Certified correlations of the spin-½ Heisenberg isosceles triangular tube

Each cell n ∈ ℤ has spins aₙ, bₙ and cₙ of length ½ (ħ = 1), and

H = Σₙ [aₙ·aₙ₊₁ + bₙ·bₙ₊₁ + cₙ·cₙ₊₁ + 0.5 (aₙ·bₙ + bₙ·cₙ) + 0.25 aₙ·cₙ].

Bound the mean of O = cₙ·aₙ₊₁, averaged over n, in every ground state, and then other correlations.

Bounds, including those on probabilities, are rounded outwards (lower ones down, upper ones up). Widths and probabilities come from the printed bounds.

The spectrum of O runs from −0.75 to 0.25. A matrix-product state of bond dimension χ = 48 has energy at most U = −1.4577 per cell. A ground state of H is a trial state for H + tΣₙO, so if that operator's energy is at least L(t), then t⟨O⟩ ≥ L(t) − U.

For t = 2, that operator is the sum of the translates of

K = a₁·a₂ + b₁·b₂ + c₁·c₂ + 0.5 a₂·b₂ + 0.5 b₁·c₁ + 0.125 a₁·c₁ + 0.125 a₂·c₂ + 2 c₁·a₂.

The sectors of K begin at −2.757 for total spin 0, −2.428 for 1, −1.368 for 2 and 1.5625 for 3. So ⟨O⟩ ≥ (−2.757 + 1.4577)/2 ≥ −0.650.

Averaged over translations, any state's density matrix on the consecutive sites a₁, b₁, c₁, a₂, b₂, c₂, a₃, b₃, c₃, a₄, b₄ (written a₁…b₄) has equal marginals on its first and last eight spins. Minimizing the energy over all such matrices, at round values of t picked with hindsight from the optimization below, gives:

t | L(t) | ⟨O⟩
−5 | −2.634 | ≤ 0.236
−2 | −1.921 | ≤ 0.232
−1 | −1.711 | ≤ 0.254
0.5 | −1.637 | ≥ −0.359
1 | −1.783 | ≥ −0.326
2 | −2.284 | ≥ −0.414

With t optimized for each side, and shown rounded, the interval closes as follows. Each row rests on separate certificates, which are not printed. At infinite t, H drops out, which leaves a bound on O alone, such as an end of its spectrum. Widths are fractions of the operator's spectral range.

best cluster tried of each length, by L(0) | L(0) | best t (lower, upper) | ⟨O⟩ | width | time
a₁…c₂ | −2.304 | 2.95, −∞ | −0.623 to 0.25 | 87% | 0.08 s
a₁…a₃ | −2.054 | 1.845, −∞ | −0.540 to 0.25 | 79% | 0.1 s
c₁…a₄ | −1.809 | 1.56, −∞ | −0.531 to 0.25 | 78% | 0.2 s
b₁…a₄ | −1.600 | 0.874, −2.6 | −0.351 to 0.233 | 58% | 0.3 s
b₁…b₄ | −1.591 | 0.8829, −2.5 | −0.346 to 0.232 | 58% | 0.9 s
a₁…b₄ | −1.591 | 0.824, −2.44 | −0.320 to 0.231 | 55% | 4 s

Without any U, a₁…b₄ allows −0.75 to 0.25; with U = −0.937 (χ = 1), −0.664 to 0.25; with U = −1.119 (χ = 2), −0.582 to 0.25; with U = −1.315 (χ = 4), −0.457 to 0.25; with U = −1.428 (χ = 8), −0.354 to 0.241.

The same method bounds other means. The last two columns, from the density matrix that gives L(0) and from the trial state, are uncertified.

operator | spectral range | proved on a₁…b₄ | width | at L(0) | trial state
aₙ·aₙ₊₁ | 1 | −0.501 to −0.333 | 17% | −0.480 | −0.423
bₙ·bₙ₊₁ | 1 | −0.501 to −0.304 | 20% | −0.461 | −0.399
aₙ·bₙ | 1 | −0.499 to 0.156 | 66% | −0.168 | −0.229
aₙ·cₙ | 1 | −0.365 to 0.231 | 60% | −0.011 | 0.066
cₙ·aₙ₊₁ | 1 | −0.320 to 0.231 | 55% | 0.006 | −0.065
bₙ·aₙ₊₁ | 1 | −0.195 to 0.25 | 45% | 0.127 | 0.161
cₙ·aₙ₊₂ | 1 | −0.327 to 0.238 | 57% | −0.003 | 0.068
aₙ·cₙ₊₁ | 1 | −0.320 to 0.238 | 56% | 0.006 | −0.065
bₙ·aₙ₊₂ | 1 | −0.397 to 0.162 | 56% | −0.123 | −0.138

These averages over n have consequences. The spins aₙ and aₙ₊₁ are entangled for at least some n, as −0.333 < −0.25, the limit for separable states, and form a singlet with mean probability 58.3 to 75.1%. The spins bₙ and bₙ₊₁ are entangled for at least some n, as −0.304 < −0.25, and form a singlet with mean probability 55.4 to 75.1%. The signs of ⟨aₙ·bₙ⟩, ⟨aₙ·cₙ⟩, ⟨cₙ·aₙ₊₁⟩, ⟨bₙ·aₙ₊₁⟩, ⟨cₙ·aₙ₊₂⟩, ⟨aₙ·cₙ₊₁⟩ and ⟨bₙ·aₙ₊₂⟩ stay open.